An acceptor in a spherical valence band under uniaxial strain

The Luttinger parameters are γ₁ = 1 and γ₂ = γ₃ = 0.1. With spin-3/2 matrices J, in effective atomic units, H = 0.625p² − 0.1(p·J)² + J_z² − 1/r. Enclose E, the lowest level with F_z = L_z + J_z = 1/2 and even parity, in the 3D continuum.

Bounds are rounded outwards (lower ones down, upper ones up). Gaps and percentages come from the printed numbers.

The bands' inverse masses are 0.8 and 1.2. At p = 0 the states J_z = 3/2, 1/2, −1/2, −3/2 have energies 2.25, 0.25, 0.25 and 2.25, so the lowest edge is E₀ = 0.25. The kinetic energy is ½p·Gp for a 12×12 matrix G, whose symmetric choice has eigenvalues 0.6 (×4), 1.1 (×6) and 1.5 (×2). The momenta commute, so 0.2iε_abc J_c can be added to G_ab for free, which makes them 0.8 (×10) and 2 (×2).

The kinetic energy is at least 0.4p², and the sector's lowest Coulomb level has n = 1, so E ≥ −1/(2·0.8·1²) + 0.25 ≥ −0.3750. From above, the trial function e^(−λr) with nℓ, m, spin = 1s, 0, 1/2 has ⟨H⟩ = 0.5λ² − λ + 0.25, and λ = 1 gives E ≤ −0.25.

To prove E ≥ ε, show that H − ε has no negative eigenvalue. For a share t of the kinetic energy, write H − ε = [t(p² + λ²)/2 − 1/r] + W. The bracket is diagonal in the Sturmians, which are Coulomb functions with the common exponent λ and ⟨1/r⟩ = 1. Its entries are tλn − 1, with n = radial nodes + ℓ + 1, so only the first few are negative. W is a sum of squares ‖Xψ‖². Projecting each Xψ on a few Sturmians can only lower it, and leaves a finite matrix (Bazley–Fox).

Take t = 0.79, λ = 1.2 and ε = −0.3189, so that W = ½p·(G − 0.79)p + diag(2.0001, 0.0001, 0.0001, 2.0001). Drop the last term, which is positive. Let c₁ to c₇ be ψ's coefficients on (nℓ, m, spin) = (1s, 0, 1/2), (2s, 0, 1/2), (3s, 0, 1/2), (3d, 2, −3/2), (3d, 1, −1/2), (3d, 0, 1/2), (3d, −1, 3/2). The bracket is nonnegative on all others, and on these it gives
  −0.052c₁² + 0.896c₂² + 1.844c₃² + 1.844c₄² + 1.844c₅² + 1.844c₆² + 1.844c₇².
Projected on n ≤ 2, the term in p·(G − t)p adds
  0.09450(c₁ − (√3/3)c₃ + (40√3/63)c₄ − (20√6/63)c₆ + (40√3/63)c₇)²
  + 0.2517(c₄ − 0.8257c₅ + 0.6581c₆ − 0.4540c₇)²
  + 0.01438(c₅ − 0.7078c₆ + 0.6646c₇)²
  + 0.01262(c₆ − 0.5477c₇)²
  + 0.009688(c₇)².
The sum has the diagonal 0.0425, 0.896, 1.88, 2.21, 2.03, 2.03, 2.03. Eliminating c₇ down to c₁ gives the pivots 2.03, 2.02, 2.02, 2.19, 1.87, 0.896, 0.029. With no negative pivots, E ≥ −0.3189.

Now every square is projected on n ≤ N + 1 and ℓ ≤ max ℓ + 1. The upper bound is Rayleigh–Ritz's on n ≤ N, with its own λ, and both are checked in interval arithmetic.
N | max ℓ | functions | λ | t | lower | upper | gap/binding | seconds, given λ
1 | 0 | 1 | 1.1 | 0.79 | −0.294 | −0.2500 | 0.086 | 0.1
2 | 1 | 2 | 1.1 | 0.79 | −0.273 | −0.2500 | 0.045 | 0.1
3 | 2 | 7 | 1.1 | 0.79 | −0.2654 | −0.2579 | 0.015 | 0.2
5 | 4 | 21 | 1.1 | 0.79 | −0.2617 | −0.25954 | 0.0042 | 0.2
7 | 5 | 39 | 1.1 | 0.79 | −0.26068 | −0.259823 | 0.0017 | 0.2
10 | 6 | 82 | 1.1 | 0.79 | −0.26021 | −0.259862 | 6.8e-4 | 0.2
14 | 7 | 134 | 1.1 | 0.79 | −0.26002 | −0.259871 | 2.9e-4 | 0.3
20 | 8 | 260 | 1.1 | 0.79 | −0.259927 | −0.259873 | 1.1e-4 | 0.5
28 | 10 | 468 | 1.1 | 0.79 | −0.259895 | −0.259873 | 4.3e-5 | 1
34 | 12 | 682 | 1.1 | 0.79 | −0.259886 | −0.259873 | 2.5e-5 | 2
The binding energy obeys 0.509873 ≤ E₀ − E ≤ 0.509886, and relative gaps use its lower end. The earlier lower bounds fall short of the best upper one by 23% (heaviest mass) and 12% (the worked projection).

Keeping only the lowest angular momenta, at N = 20 and the same λ, with t searched afresh:
max ℓ | its weight in ψ at N = 34 (uncertified) | lower | upper
0 | 0.99512 | −0.2697 | −0.2499
2 | 0.00487 | −0.259936 | −0.259862
4 | 5.6e-6 | −0.259927 | −0.259873
6 | 5.8e-9 | −0.259927 | −0.259873

The best Ritz function's moments (uncertified), with the first trial's in brackets, are ⟨1/r⟩ ≈ 1.03 (1.00), ⟨r⟩ ≈ 1.47 (1.50), ⟨p²⟩ ≈ 1.07 (1.00), ⟨J_z⟩ ≈ 0.499 (0.500) and ⟨J_z²⟩ ≈ 0.253 (0.250).

Varying the coefficient of J_z²:
coefficient of J_z² | E₀ | binding at least | at most
0 | 0 | 0.51871 | 0.51874
0.5 | 0.125 | 0.51218 | 0.51222
1 | 0.25 | 0.50987 | 0.50989
2 | 0.5 | 0.50780 | 0.50784
4 | 1 | 0.50620 | 0.50624

The sector's lowest level of H + gJ_z² is concave in g, and its slope is the mean ⟨J_z²⟩. So the chords between lower bounds at ±g and E ≤ −0.259873 enclose that mean.
g | lower at g | lower at −g | mean ≥ | ≤
0.3 | −0.184059 | −0.336065 | 0.2527 | 0.2540
0.03 | −0.252291 | −0.267485 | 0.2527 | 0.2538
0.003 | −0.259126 | −0.260646 | 0.2490 | 0.2577